Certified correlations of the spin-(1, ½) Heisenberg ladder with unequal legs, and with four-spin exchange

Each cell n ∈ ℤ has spins aₙ and bₙ of lengths 1 and ½ (ħ = 1), and

H = Σₙ [aₙ·aₙ₊₁ + 0.75 bₙ·bₙ₊₁ + 1.5 aₙ·bₙ − 0.5 (aₙ·bₙ₊₁)(bₙ·aₙ₊₁)].

Bound the mean of O = (aₙ·bₙ₊₁)(bₙ·aₙ₊₁), averaged over n, in every ground state, and then other correlations.

Bounds are rounded outwards (lower ones down, upper ones up). Widths come from the printed bounds.

The spectrum of O runs from −0.5 to 1. A matrix-product state of bond dimension χ = 48 has energy at most U = −2.7559 per cell. A ground state of H is a trial state for H + tΣₙO, so if that operator's energy is at least L(t), then t⟨O⟩ ≥ L(t) − U.

For t = 2, that operator is the sum of the translates of

K = 0.6 a₁·a₂ + 0.4 a₂·a₃ + 0.75 b₁·b₂ + 0.4 a₁·b₁ + 1.1 a₂·b₂ + 1.5 (a₁·b₂)(b₁·a₂).

The lowest sectors of K begin at −2.187 for total spin 0, −2.484 for 1 and −2.264 for 2. So ⟨O⟩ ≥ (−2.484 + 2.7559)/2 ≥ 0.135.

For t = −2, take

K = 0.55 a₁·a₂ + 0.45 a₂·a₃ + 0.75 b₁·b₂ + 0.2 a₁·b₁ + 1.3 a₂·b₂ − 2.5 (a₁·b₂)(b₁·a₂).

The lowest sectors of K begin at −3.074 for total spin 0, −3.445 for 1 and −2.635 for 2. So ⟨O⟩ ≤ (−3.445 + 2.7559)/(−2) ≤ 0.345.

Averaged over translations, any state's density matrix on the consecutive sites b₁, a₂, b₂, a₃, b₃, a₄, b₄, a₅, b₅ (written b₁…b₅) has equal marginals on its first and last seven spins. Minimizing the energy over all such matrices, at round values of t picked with hindsight from the optimization below, gives:

t | L(t) | ⟨O⟩
−5 | −4.416 | ≤ 0.333
−2 | −3.364 | ≤ 0.305
−1 | −3.086 | ≤ 0.331
1 | −2.592 | ≥ 0.163
2 | −2.382 | ≥ 0.186
5 | −2.742 | ≥ 0.002

With t optimized for each side, and shown rounded, the interval closes as follows. Each row rests on separate certificates, which are not printed. Widths are fractions of the operator's spectral range.

best cluster tried of each length, by L(0) | L(0) | best t (lower, upper) | ⟨O⟩ | width | time
a₁…b₂ | −3.362 | 3.09, −2.52 | 0.055 to 0.523 | 31% | 0.2 s
a₁…a₃ | −2.908 | 2.34, −2.68 | 0.148 to 0.327 | 12% | 0.09 s
b₁…a₄ | −2.879 | 2.085, −2.9 | 0.164 to 0.318 | 10% | 0.09 s
b₁…b₄ | −2.861 | 2.0, −2.78 | 0.168 to 0.315 | 9.8% | 0.1 s
a₁…b₄ | −2.861 | 2.0, −2.78 | 0.168 to 0.315 | 9.8% | 0.5 s
b₁…b₅ | −2.829 | 2.0, −2.36 | 0.186 to 0.303 | 7.8% | 3 s

Without any U, b₁…b₅ allows −0.461 to 0.632; with U = −2.062 (χ = 1), −0.066 to 0.466; with U = −2.589 (χ = 2), 0.115 to 0.358; with U = −2.711 (χ = 4), 0.166 to 0.321; with U = −2.7473 (χ = 8), 0.182 to 0.307.

The same method bounds other means. The last two columns, from the density matrix that gives L(0) and from the trial state, are uncertified.

operator | spectral range | proved on b₁…b₅ | width | at L(0) | trial state
aₙ·aₙ₊₁ | 3 | −1.344 to −1.046 | 9.9% | −1.218 | −1.155
bₙ·bₙ₊₁ | 1 | −0.369 to −0.141 | 23% | −0.267 | −0.249
aₙ·bₙ | 1.5 | −0.967 to −0.685 | 19% | −0.858 | −0.862
(aₙ·bₙ₊₁)(bₙ·aₙ₊₁) | 1.5 | 0.186 to 0.303 | 7.8% | 0.247 | 0.243
bₙ·aₙ₊₁ | 1.5 | 0.345 to 0.492 | 9.8% | 0.446 | 0.427
bₙ·aₙ₊₂ | 1.5 | −0.571 to −0.197 | 25% | −0.408 | −0.329
aₙ·aₙ₊₂ | 3 | 0.531 to 0.971 | 15% | 0.822 | 0.676
bₙ·bₙ₊₂ | 1 | 0.070 to 0.238 | 17% | 0.178 | 0.147
bₙ·aₙ₊₃ | 1.5 | 0.124 to 0.483 | 24% | 0.392 | 0.245

These averages over n have consequences. The spins aₙ and aₙ₊₁ are entangled for at least some n, as −1.046 < −1, the limit for separable states. The spins aₙ and bₙ are entangled for at least some n, as −0.685 < −0.5.